¹⁰⁶I in the g9/2–d5/2 shell model with pairing and quadrupole forces

¹⁰⁶I is modelled as 13 protons and 13 neutrons outside an inert ⁸⁰Zr core, in the finite basis of the orbits 0g9/2 and 1d5/2 at ε = 0 and 3 MeV. They interact only through isovector pairing of time-reversed states, with G = 0.25 MeV (so that a J = 0 pair in one orbit gains (j + ½)G), and the force −0.04 MeV·(r₁r₂/b²)² P₂(cos θ₁₂) between distinct nucleons, for oscillator orbitals of length b. Bound the ground-state energy E, the lowest of 21,396 levels.

After allowing for any numerical error, bounds are rounded outwards (lower ones down, upper ones up). Gaps come from the printed numbers.

Diagonal elements of the interaction V, in MeV:
g9/2–g9/2, J = 0…9: −1.54, −0.26, −0.19, −0.10, −0.004, 0.08, 0.14, 0.14, 0.05, −0.16
g9/2–d5/2, J = 2…7: −0.23, −0.09, 0.09, 0.09, 0.22, −0.33 (T = 0) and −0.23, −0.07, 0.04, 0.20, −0.01, 0.08 (T = 1)
d5/2–d5/2, J = 0…5: −1.03, −0.18, −0.03, 0.11, 0.14, −0.10
Between J = 0 pairs in g9/2, d5/2, V ≈ [−1.54, −1.23; −1.23, −1.03].

Average over all determinants of protons (g9/2)¹⁰ (d5/2)³, neutrons (g9/2)¹⁰ (d5/2)³. Pair counts times means of the unrounded V, isospin 0 then 1, are 55·(−0.0267) + 135·0.0048 for g9/2–g9/2, 30·(−0.0343) + 90·0.0343 for g9/2–d5/2 and 5.25·(−0.0395) + 9.75·0.0053 for d5/2–d5/2. With Σε = 18, this centroid gives E ≤ 19.09.

H is the sum over 325 pairs of V + (ε₁ + ε₂)/25, whose lowest eigenvalues, with their (J, T), are at least −2.456 (0, 1), −0.394 (1, 0), −0.324 (2, 1), −0.305 (7, 0), −0.264 (3, 0), −0.216 (4, 1), −0.206 (5, 0) and −0.161 (9, 0). So E ≥ 325·(−2.456) ≥ −798.20. By Yang's bound one pair state holds at most 26·8/(2·32) = 13/4 pairs, so filling the multiplets gives E ≥ (39/4)·(−2.456) + (39/4)·(−0.394) + (195/4)·(−0.324) + (195/4)·(−0.305) + (91/4)·(−0.264) + (351/4)·(−0.216) + (143/4)·(−0.206) + (247/4)·(−0.161) ≥ −100.72.

Minimizing ⟨H⟩ over two-body density matrices that obey necessary conditions gives a lower bound. Coupled to good angular momentum, the matrix has 44 entries. D, Q and G require ⟨O†O⟩ ≥ 0 for O = aa, a†a† and a†a, and T1 and T2 require ⟨O†O + OO†⟩ ≥ 0 for a†a†a† and a†a†a, in blocks labelled by the rank and isospin of O. Where a row's optimum clearly violates a block not yet imposed, one is named.
conditions | blocks, largest size | E ≥ | gap | violated eigenvalue | time
D | 16, 3 | −798.04 | 24813% | G(1, 0): −20 | 10 ms
DQ | 32, 3 | −9.98 | 786% | G(1, 0): −1.3 | 20 ms
DG | 36, 4 | 12.18 | 111% | Q(3, 0): −0.094 | 30 ms
DQG | 52, 4 | 14.05 | 54% | T2(1/2, 1/2): −0.11 | 50 ms
+T1 | 76, 16 | 14.08 | 53% | T2(1/2, 1/2): −0.092 | 0.1 s
+T2 | 103, 50 | 14.97 | 26% | – | 0.7 s
From above, Hartree–Fock (0.2 s) gives 17.92 and diagonalization (21,396 states, 5 s) gives 15.81. So 14.97 ≤ E ≤ 15.81 MeV, with the lower bound from the +T2 row, whose own certificate isn't printed. Gaps to that upper bound are shares of 3.28 MeV, the trial state's gain below the centroid.

In the trial state, the DQG certificate's squares make up its gap of 1.76 MeV (G 62%, Q 38%). Of its 20 G blocks, these matter most. Listed, from unrounded values, are the lowest eigenvalue at the DQ optimum, the MeV lost if the block is dropped, its squares' value in the trial state, and the main transitions in its leading square.
block | eigenvalue | loss | value | transitions
(0, 1) | 0.29 | 1.2 | 0.53 | 65% g9/2→g9/2, 35% d5/2→d5/2
(3, 0) | −1.28 | 1.0 | 0.08 | 76% d5/2→g9/2, 12% d5/2→d5/2, 9% g9/2→g9/2
(5, 0) | −1.28 | 0.40 | 0.10 | 79% d5/2→g9/2, 10% d5/2→d5/2, 7% g9/2→g9/2
(1, 0) | −1.28 | 0.32 | 0.02 | 96% g9/2→g9/2
(2, 0) | −0.72 | 0.078 | 0.08 | 85% d5/2→g9/2, 10% g9/2→d5/2, 4% g9/2→g9/2
(7, 0) | −0.72 | 0.073 | 0.05 | 91% d5/2→g9/2, 7% g9/2→d5/2
(2, 1) | −0.11 | 0.028 | 0.11 | 92% d5/2→g9/2, 5% g9/2→g9/2
(4, 0) | −0.72 | 0.024 | 0.07 | 93% d5/2→g9/2, 7% g9/2→d5/2

The orbits' occupations (uncertified), and the number of pairs in the fullest J = 0 isotriplet, with I the total spin:
optimum | g9/2 | d5/2 | pairs | ⟨I²⟩
DQ | 17.85 | 8.15 | 16.56 | −347.4
DQG | 19.36 | 6.64 | 3.94 | 0.0
+T1 | 19.23 | 6.77 | 4.04 | 0.0
+T2 | 19.45 | 6.55 | 3.66 | 0.8
Hartree–Fock | 19.89 | 6.11 | 2.97 | 17.6
diagonalization | 19.67 | 6.33 | 3.39 | 0.0

With ⟨H⟩ ≤ 15.82 (just above the upper bound) added, the last rung proves that the lowest state has, on average, 18.65 to 19.94 nucleons in g9/2 and 6.06 to 7.35 in d5/2. So g9/2 holds at least 0.06 fewer than the 20 of simple filling.